Interstitial ordering on the simple cubic lattice, with a hard core, V₅, V₆ and V₇

The infinite simple cubic lattice consists of the integer points (x, y, z), with metric R² = x² + y² + z². Each site has an occupation n = 0 or 1, and H = Σ V nᵢnⱼ, counting each pair once, with couplings labelled by symmetry class. No two particles may form a pair of class 1, 2, 3 or 4. The particles model guest atoms in the tetrahedral holes of an fcc metal, ignoring any lower symmetry of the host.

class | R² | example | pairs per site
1 | 1 | (0,0,0) to (1,0,0) | 3
2 | 2 | (0,0,0) to (1,1,0) | 6
3 | 3 | (0,0,0) to (1,1,1) | 4
4 | 4 | (0,0,0) to (2,0,0) | 3
5 | 5 | (0,0,0) to (2,1,0) | 12
6 | 6 | (0,0,0) to (2,1,1) | 12
7 | 8 | (0,0,0) to (2,2,0) | 6

Bound the least energy per site E₀ at each filling θ from 0 to close packing, for (V₅, V₆, V₇) = (−6, 2, 1), (12, 10, 5), (6, −3, 1) and (4, 2, 3).

With spatial averages θ = ⟨n⟩ and P = ⟨nᵢnⱼ⟩, the energy per site is E = 12V₅P₅ + 12V₆P₆ + 6V₇P₇. An inequality that holds in every state of a small cluster can be averaged over all the cluster's symmetry images. That makes it a linear constraint on these moments in any configuration, periodic or not. Below, a, b, c, … are the values on a cluster's sites, in order, and brackets give the classes of their pairs. Coexisting domains of two structures attain the chord between their points (θ, E). Kanamori's method proves a chord to be E₀ by writing E minus the chord as a sum of nonnegative terms.

For (−6, 2, 1), E = −72P₅ + 24P₆ + 6P₇. A search of periodic cells suggests these structures, with moments (θ, P₅, P₆, P₇):
I: the empty lattice; (0, 0, 0, 0); E = 0
II: particles only where 2x + 4y − z ≡ 0 mod 10 (10-site cell); (1/10, 1/40, 1/120, 1/60); E = −3/2
III: particles only where 4x − y − 2z ≡ 0 mod 9 (9-site cell); (1/9, 1/36, 1/36, 0); E = −4/3

On the 5-site cluster a (0,−1,0), b (−1,0,0), c (1,0,0), d (0,1,0), e (0,0,2) [ab, ac, ad, bc, bd, cd excluded; ae, be, ce, de in class 5], the integer N = a+b+c+d−e has ⟨N⟩ = 3θ and ⟨N²⟩ = 5θ − 8P₅, so N(N−1) ≥ 0 gives L₁ = θ − 4P₅ ≥ 0.
On the 13-site cluster a (1,0,0), b (0,1,0), c (2,1,0), d (1,2,0), e (0,0,1), f (2,0,1), g (1,1,1), k (0,2,1), l (2,2,1), m (1,0,2), o (0,1,2), p (2,1,2), r (1,2,2) [48 pairs excluded; ak, al, ao, ap, bf, bl, bm, br, ce, ck, cm, cr, de, df, do, dp, ep, er, fo, fr, km, kp, lm, lo in 6; ar, bp, co, dm, el, fk in 7], N = a+b+c+d+e+f+g+k+l+m+o+p+r has ⟨N⟩ = 13θ and ⟨N²⟩ = 13θ + 48P₆ + 12P₇, so (N−1)(N−2) ≥ 0 gives L₂ = 1 − 13θ + 24P₆ + 6P₇ ≥ 0.
On a (0,0,0), b (1,0,0), c (2,0,0), d (0,1,0), e (2,1,0), f (0,2,0), g (1,2,0), k (2,2,0), l (0,0,1), m (2,0,1), o (0,2,1), p (2,2,1), r (0,0,2), s (1,0,2), t (2,0,2), u (0,1,2), v (2,1,2), w (0,2,2), β (1,2,2), γ (2,2,2), add these lines, whose means follow the arrows:
  a + c + f + k + r + t + w + γ → 8θ
  −(ae + ag + am + ao + as + au + bf + bk + br + bt + cd + cg + cl + cp + cs + cv + dk + dr + dw + ef + et + eγ + fl + fp + fu + fβ + gw + gγ + km + ko + kv + kβ + lt + lw + mr + mγ + or + oγ + pt + pw + rv + rβ + sw + sγ + tu + tβ + uγ + vw) → −48P₅
  2(bo + bp + bu + bv + dm + dp + ds + dβ + el + eo + es + eβ + gl + gm + gu + gv + lv + lβ + mu + mβ + os + ov + ps + pu) → 48P₆
  2(bβ + dv + eu + gs + lp + mo) → 12P₇
Over 517 allowed states the least sum is 0, so L₃ = 2θ − 12P₅ + 12P₆ + 3P₇ ≥ 0.
Chord I–II is not proved: E − (−15θ − 1/11) = (138/11)L₁ + (1/11)L₂ + (20/11)L₃ ≥ 0 falls 1/11 short, at moments (1/11, 1/44, 0, 1/33) for which no structure was found.
On a (0,0,0), b (1,0,0), c (2,0,0), d (0,1,0), e (1,1,0), f (2,1,0), g (0,2,0), k (1,2,0), l (2,2,0), m (1,0,1), o (0,1,1), p (1,1,1), r (2,1,1), s (1,2,1) [69 pairs excluded; af, ak, bg, bl, bs, cd, ck, dl, dr, fg, fo, km in 5; ar, as, co, cs, gm, gr, lm, lo in 6; al, cg in 7], N = a+b+c+d+e+f+g+k+l+m+o+p+r+s has ⟨N⟩ = 14θ and ⟨N²⟩ = 14θ + 24P₅ + 16P₆ + 4P₇, so (N−1)(N−2) ≥ 0 gives L₄ = 1 − 14θ + 12P₅ + 8P₆ + 2P₇ ≥ 0.
Chord II–III is exact, as E − (15θ − 3) = 27L₁ + 3L₄ ≥ 0.
On a (0,0,0), b (1,0,0), c (0,1,0), d (2,2,0), e (1,0,1), f (0,1,1) [ab, ac, ae, af, bc, be, bf, ce, cf, ef excluded; bd, cd in 5; de, df in 6; ad in 7], L₅ = ⟨d(1−a)(1−b)(1−c)(1−e)(1−f)⟩ = θ − 2P₅ − 2P₆ − P₇ ≥ 0.
Also 1/9 − θ = (1/9)L₁ + (1/9)L₄ + (4/9)L₅ + (2/9)P₇, so III is close-packed.

A linear program at fixed θ also bounds E₀, starting from the range that the one-site moment leaves each term alone (Fréchet's inequalities). The table gives its bound at the θ of II and III as larger clusters are admitted, and the worst gap there, relative to |E| = 3/2 of II.

θ | 1/10 | 1/9 | gap
each term alone (Fréchet) | −36/5 | −8 | 444%
plus L on ≤ 5 sites | −9/5 | −2 | 44%
plus L on ≤ 6 sites | −9/5 | −2 | 44%
plus L on ≤ 13 sites | −3/2 | −14/9 | 15%
plus L on ≤ 14 sites | −3/2 | −4/3 | 0
plus L on ≤ 20 sites | −3/2 | −4/3 | 0

For (12, 10, 5), E = 144P₅ + 120P₆ + 30P₇. The candidates are:
I: θ = 0, E = 0
IV: particles only where 6x + 5y − 2z ≡ 0 mod 20 (20-site cell); (1/20, 0, 0, 0); E = 0
V: particles only where 3x + 5y − z ≡ 0 mod 15 (15-site cell); (1/15, 0, 1/90, 0); E = 4/3
VI: particles only where 4x + 3y − 2z ≡ 0 mod 12 (12-site cell); (1/12, 1/144, 1/72, 1/72); E = 37/12
II: θ = 1/10, E = 51/10
III: θ = 1/9, E = 22/3

Chord I–IV is exact, as E = 144P₅ + 120P₆ + 30P₇ ≥ 0.
On a (0,−1,−1), b (−1,0,−1), c (0,0,−1), d (1,0,−1), e (0,1,−1), f (−1,−1,0), g (0,−1,0), k (1,−1,0), l (−1,0,0), m (0,0,0), o (1,0,0), p (−1,1,0), r (0,1,0), s (1,1,0), t (0,−1,1), u (−1,0,1), v (0,0,1), w (1,0,1), β (0,1,1) [117 pairs excluded; ar, av, bo, bv, ct, cu, cw, cβ, dl, dv, eg, ev, fo, fr, gp, gs, gβ, kl, kr, ls, lw, op, ou, rt in 5; ap, as, au, aw, bk, bs, bt, bβ, df, dp, dt, dβ, ef, ek, eu, ew, fw, fβ, ku, kβ, pt, pw, st, su in 6; aβ, bw, du, et, fs, kp in 7], N = a+b+c+d+e+f+g+k+l+m+o+p+r+s+t+u+v+w+β has ⟨N⟩ = 19θ and ⟨N²⟩ = 19θ + 48P₅ + 48P₆ + 12P₇, so (N−1)(N−2) ≥ 0 gives L₆ = 1 − 19θ + 24P₅ + 24P₆ + 6P₇ ≥ 0.
Chord IV–V is not proved: E − (80θ − 80/19) = (80/19)L₆ + (816/19)P₅ + (360/19)P₆ + (90/19)P₇ ≥ 0 falls 4/19 short, at moments (1/19, 0, 0, 0) for which no structure was found.
On a (0,0,−1), b (−1,−1,0), c (0,−1,0), d (1,−1,0), e (−1,0,0), f (0,0,0), g (1,0,0), k (−1,1,0), l (0,1,0), m (1,1,0), o (0,−1,1), p (−1,0,1), r (0,0,1), s (1,0,1), t (0,1,1) [79 pairs excluded; ao, ap, as, at, bg, bl, ck, cm, ct, de, dl, em, es, gk, gp, lo in 5; bs, bt, dp, dt, ko, ks, mo, mp in 6; bm, dk in 7], N = a+b+c+d+e+f+g+k+l+m+o+p+r+s+t has ⟨N⟩ = 15θ and ⟨N²⟩ = 15θ + 32P₅ + 16P₆ + 4P₇, so (N−1)(N−2) ≥ 0 gives L₇ = 1 − 15θ + 16P₅ + 8P₆ + 2P₇ ≥ 0.
On a (0,0,0), b (1,0,0), c (2,0,0), d (0,1,0), e (1,1,0), f (2,1,0), g (0,2,0), k (1,2,0), l (2,2,0), m (0,0,1), o (1,0,1), p (2,0,1), r (0,1,1), s (1,1,1), t (2,1,1), u (0,2,1), v (1,2,1), w (2,2,1), β (1,0,2), γ (0,1,2), ζ (1,1,2), η (2,1,2), κ (1,2,2), add:
  −ζ − 2(a + c + g + l) − 3(b + d + e + f + k + m + o + p + r + s + t + u + v + w) → −51θ
  3(af + ak + ap + au + bg + bl + bv + cd + ck + cm + cw + dl + dt + fg + fr + gm + gw + ko + lp + lu + mt + mv + ou + ow + pr + pv + rw + tu) + bζ + dζ + fζ + kζ → 88P₅
  3(bu + bw + dp + dw + fm + fu + km + kp) + 2(at + av + cr + cv + go + gt + lo + lr) → 40P₆
  3(mw + pu) + 2(al + cg) → 10P₇
  2(aw + cu + gp + lm) − (aη + aκ + cγ + cκ + gβ + gη + lβ + lγ) → 0, in a further class 8, with R² = 9
Over 252 allowed states the least sum is −3, so L₈ = 3 − 51θ + 88P₅ + 40P₆ + 10P₇ ≥ 0.
Chord V–VI is not proved: E − (105θ − 279/49) = (204/49)L₆ + (3/49)L₇ + (24/49)L₈ ≥ 0 falls 4/147 short, at moments (4/49, 1/196, 0, 1/14) for which no structure was found.
Chord VI–II is exact, as E − (121θ − 7) = 4L₆ + 3L₇ ≥ 0.
Chord II–III is exact, as E − (201θ − 15) = 9L₁ + 15L₄ ≥ 0.
So at chemical potential μ the ground state has θ = 1/10 for 121 < μ < 201. This leaves out the structures next to an unproved chord. At θ = 1/9 the linear program's bound, with Fréchet's inequalities always kept, drops from 22/3 to 64/9 without L₁. No other single L matters there.

For (6, −3, 1), E = 72P₅ − 36P₆ + 6P₇. The candidates are:
I: θ = 0, E = 0
VII: particles only where 3x + 5y − z ≡ 0 mod 12 (12-site cell); (1/12, 0, 1/36, 1/72); E = −11/12
III: θ = 1/9, E = 1

On the tetrahedron a (−1,−1,−1), b (1,0,0), c (0,1,0), d (0,0,1) [bc, bd, cd excluded; ab, ac, ad in 6], N = b+c+d−a has ⟨N⟩ = 2θ and ⟨N²⟩ = 4θ − 6P₆, so N(N−1) ≥ 0 gives L₉ = θ − 3P₆ ≥ 0.
On a (0,0,0), b (2,0,0), c (0,2,0), d (2,2,0), e (1,1,2) [ab, ac, bd, cd excluded; ae, be, ce, de in 6; ad, bc in 7], N = a+b+c+d−e has ⟨N⟩ = 3θ and ⟨N²⟩ = 5θ − 8P₆ + 4P₇, so N(N−1) ≥ 0 gives L₁₀ = θ − 4P₆ + 2P₇ ≥ 0.
Chord I–VII is exact, as E + 11θ = 8L₉ + 3L₁₀ + 72P₅ ≥ 0.
On a cluster of 25 sites, optimized weights (not listed), checked on all 769 allowed states, give L₁₁ = 1 − 10θ + 10P₅ − 6P₆ ≥ 0.
Chord VII–III is exact, as E − (69θ − 20/3) = (8/9)L₇ + (19/9)L₁₀ + (52/9)L₁₁ ≥ 0.
So θ = 1/12 for −11 < μ < 69.

For (4, 2, 3), E = 48P₅ + 24P₆ + 18P₇. The candidates are:
I: θ = 0, E = 0
IV: θ = 1/20, E = 0
V: θ = 1/15, E = 4/15
VIII: particles only where 2x + 4y − z ≡ 0 mod 11 (11-site cell); (1/11, 1/66, 1/66, 0); E = 12/11
III: θ = 1/9, E = 2

Chord I–IV is exact, as E = 48P₅ + 24P₆ + 18P₇ ≥ 0.
Chord IV–V is not proved: E − (16θ − 16/19) = (16/19)L₆ + (528/19)P₅ + (72/19)P₆ + (246/19)P₇ ≥ 0 falls 4/95 short, at moments (1/19, 0, 0, 0) for which no structure was found.
On a cluster of 26 sites, optimized weights (not listed), checked on all 526 allowed states, give L₁₂ = 1 − 16θ + 24P₅ + 10P₆ + 4P₇ ≥ 0.
Chord V–VIII is not proved: E − (34θ − 178/85) = (22/85)L₆ + (24/85)L₇ + (132/85)L₁₂ + (822/85)P₇ ≥ 0 falls 8/85 short, at moments (7/85, 1/170, 3/170, 0) for which no structure was found.
Chord VIII–III is exact, as E − (45θ − 3) = 3L₇ + 12P₇ ≥ 0.

The searches whose results were kept took 2 s, with candidate clusters and inequalities already listed.